Rotating before bounding: a Kitaev–Γ model on an open chain of three sites

Each site has a spin ½ with Pauli matrices X, Y, Z, and a string is a product of these. Enclose the lowest eigenvalue E₀ of
  (a) H = −Z₁Z₂ − X₂X₃ + X₁Y₂ + Y₁X₂ + Y₂Z₃ + Z₂Y₃
  (b) H = −3X₁X₂ − 3Z₂Z₃ + 2Y₁Z₂ + 2Z₁Y₂ + 2X₂Y₃ + 2Y₂X₃
  (c) H = −2X₁X₂ − 2Z₂Z₃ + Y₁Z₂ + Z₁Y₂ + X₂Y₃ + Y₂X₃

Bounds, including intermediate ones, are rounded outwards (lower ones down, upper ones up). Percentages come from the rounded numbers as printed.

(a) A sum Σ aP of mutually anticommuting strings squares to Σ a², so it is at least −√(Σ a²). Splitting the terms into such groups,
  Y₁X₂ + Y₂Z₃ ≥ −√(1 + 1) = −√2
  −Z₁Z₂ − X₂X₃ ≥ −√(1 + 1) = −√2
  X₁Y₂ + Z₂Y₃ ≥ −√(1 + 1) = −√2
and E₀ ≥ −3√2 ≥ −4.2427.

A unitary U = exp(iθG/2) keeps the spectrum but changes this bound, so G and θ can be chosen to improve it. A string P that anticommutes with G becomes U†PU = cP + i·sPG, where c = cos θ and s = sin θ. G = X₁Z₂X₃ with c = 0.6, s = −0.8 sends
  −Z₁Z₂ → −0.6Z₁Z₂ − 0.8Y₁X₃, −X₂X₃ → −0.6X₂X₃ + 0.8X₁Y₂, X₁Y₂ → 0.6X₁Y₂ + 0.8X₂X₃, Z₂Y₃ → 0.6Z₂Y₃ − 0.8X₁Z₃
and gives H′ = −0.6Z₁Z₂ − 0.8Y₁X₃ + 0.2X₂X₃ + 1.4X₁Y₂ + Y₁X₂ + Y₂Z₃ + 0.6Z₂Y₃ − 0.8X₁Z₃.
G = Y₁Y₂Y₃ with c = 0.6, s = 0.8 sends
  −0.8Y₁X₃ → −0.48Y₁X₃ + 0.64Y₂Z₃, 1.4X₁Y₂ → 0.84X₁Y₂ − 1.12Z₁Y₃, Y₁X₂ → 0.6Y₁X₂ − 0.8Z₂Y₃, Y₂Z₃ → 0.6Y₂Z₃ + 0.8Y₁X₃, 0.6Z₂Y₃ → 0.36Z₂Y₃ + 0.48Y₁X₂
and gives H″ = −0.6Z₁Z₂ + 0.32Y₁X₃ + 1.24Y₂Z₃ + 0.2X₂X₃ + 0.84X₁Y₂ − 1.12Z₁Y₃ + 1.08Y₁X₂ − 0.44Z₂Y₃ − 0.8X₁Z₃.

Grouping again,
  1.08Y₁X₂ + 1.24Y₂Z₃ − 1.12Z₁Y₃ ≥ −1.99
  −0.6Z₁Z₂ + 0.2X₂X₃ − 0.8X₁Z₃ ≥ −1.02
  0.84X₁Y₂ + 0.32Y₁X₃ − 0.44Z₂Y₃ ≥ −1.001
so E₀ ≥ −4.011.

For an upper bound, use the original H and take the state (unnormalized, with Z = 1 on ↑):
  5|↑↑↑⟩ − 3i|↑↑↓⟩ − 2i|↑↓↑⟩ + 2|↑↓↓⟩ + |↓↑↑⟩ − i|↓↑↓⟩ − 4i|↓↓↑⟩ on sites 1, 2 and 3, with ⟨X₁Y₂⟩ = ⟨Y₁X₂⟩ = ⟨Y₂Z₃⟩ = ⟨Z₂Y₃⟩ = −2/3, ⟨Z₁Z₂⟩ = ⟨X₂X₃⟩ = 2/3
This gives ⟨H⟩ = −2/3 − 2/3 − 2/3 − 2/3 − 2/3 − 2/3 = −4.

Hence −4.011 ≤ E₀ ≤ −4, a gap of 0.28% of the trial energy's depth below the spectrum's mean (at 0). Numerically (uncertified) E₀ ≈ −4.0000, so the lower bound has all of the slack.

(b) Grouping the terms,
  −3X₁X₂ − 3Z₂Z₃ ≥ −√(9 + 9) = −3√2
  2Y₁Z₂ + 2Y₂X₃ ≥ −√(4 + 4) = −2√2
  2Z₁Y₂ + 2X₂Y₃ ≥ −√(4 + 4) = −2√2
and E₀ ≥ −7√2 ≥ −9.8995.

G = X₁Y₂Z₃ with c = 0.6, s = −0.8 sends
  −3X₁X₂ → −1.8X₁X₂ − 2.4Z₂Z₃, −3Z₂Z₃ → −1.8Z₂Z₃ + 2.4X₁X₂, 2Z₁Y₂ → 1.2Z₁Y₂ + 1.6Y₁Z₃, 2Y₂X₃ → 1.2Y₂X₃ − 1.6X₁Y₃
and gives H′ = 0.6X₁X₂ − 4.2Z₂Z₃ + 2Y₁Z₂ + 1.2Z₁Y₂ + 1.6Y₁Z₃ + 2X₂Y₃ + 1.2Y₂X₃ − 1.6X₁Y₃.

Grouping again,
  0.6X₁X₂ + 1.2Y₂X₃ + 1.6Y₁Z₃ ≥ −2.089
  2Y₁Z₂ + 2X₂Y₃ ≥ −2.829
  1.2Z₁Y₂ − 4.2Z₂Z₃ − 1.6X₁Y₃ ≥ −4.652
so E₀ ≥ −9.57.

For an upper bound, use the original H and take the state:
  5|↑↑↑⟩ + |↑↑↓⟩ − 2i|↑↓↑⟩ − 4i|↑↓↓⟩ − 3i|↓↑↑⟩ − i|↓↑↓⟩ + 2|↓↓↑⟩ on sites 1, 2 and 3, with ⟨X₁X₂⟩ = ⟨Z₂Z₃⟩ = 2/3, ⟨Y₁Z₂⟩ = ⟨Z₁Y₂⟩ = ⟨X₂Y₃⟩ = ⟨Y₂X₃⟩ = −2/3
This gives ⟨H⟩ = −3·(2/3) − 3·(2/3) + 2·(−2/3) + 2·(−2/3) + 2·(−2/3) + 2·(−2/3) = −28/3 ≤ −9.3333.

Hence −9.57 ≤ E₀ ≤ −9.3333, a gap of 2.5% of the trial energy's depth below the spectrum's mean (at 0). Numerically E₀ ≈ −9.3485, so the lower bound has 94% of the slack.

(c) Grouping the terms,
  −2X₁X₂ − 2Z₂Z₃ ≥ −√(4 + 4) = −2√2
  Y₁Z₂ + Y₂X₃ ≥ −√(1 + 1) = −√2
  Z₁Y₂ + X₂Y₃ ≥ −√(1 + 1) = −√2
and E₀ ≥ −4√2 ≥ −5.6569.

G = X₁Y₂Z₃ with c = 0.6, s = −0.8 sends
  −2X₁X₂ → −1.2X₁X₂ − 1.6Z₂Z₃, −2Z₂Z₃ → −1.2Z₂Z₃ + 1.6X₁X₂, Z₁Y₂ → 0.6Z₁Y₂ + 0.8Y₁Z₃, Y₂X₃ → 0.6Y₂X₃ − 0.8X₁Y₃
and gives H′ = 0.4X₁X₂ − 2.8Z₂Z₃ + Y₁Z₂ + 0.6Z₁Y₂ + 0.8Y₁Z₃ + X₂Y₃ + 0.6Y₂X₃ − 0.8X₁Y₃.

Grouping again,
  0.4X₁X₂ + 0.6Y₂X₃ + 0.8Y₁Z₃ ≥ −1.078
  Y₁Z₂ + X₂Y₃ ≥ −1.415
  0.6Z₁Y₂ − 2.8Z₂Z₃ − 0.8X₁Y₃ ≥ −2.974
so E₀ ≥ −5.467.

For an upper bound, use the original H and take the state:
  5|↑↑↑⟩ + |↑↑↓⟩ − 2i|↑↓↑⟩ − 4i|↑↓↓⟩ − 3i|↓↑↑⟩ − i|↓↑↓⟩ + 2|↓↓↑⟩ on sites 1, 2 and 3, with ⟨X₁X₂⟩ = ⟨Z₂Z₃⟩ = 2/3, ⟨Y₁Z₂⟩ = ⟨Z₁Y₂⟩ = ⟨X₂Y₃⟩ = ⟨Y₂X₃⟩ = −2/3
This gives ⟨H⟩ = −2·(2/3) − 2·(2/3) − 2/3 − 2/3 − 2/3 − 2/3 = −16/3 ≤ −5.3333.

Hence −5.467 ≤ E₀ ≤ −5.3333, a gap of 2.5% of the trial energy's depth below the spectrum's mean (at 0). Numerically E₀ ≈ −5.3589, so the lower bound has 81% of the slack.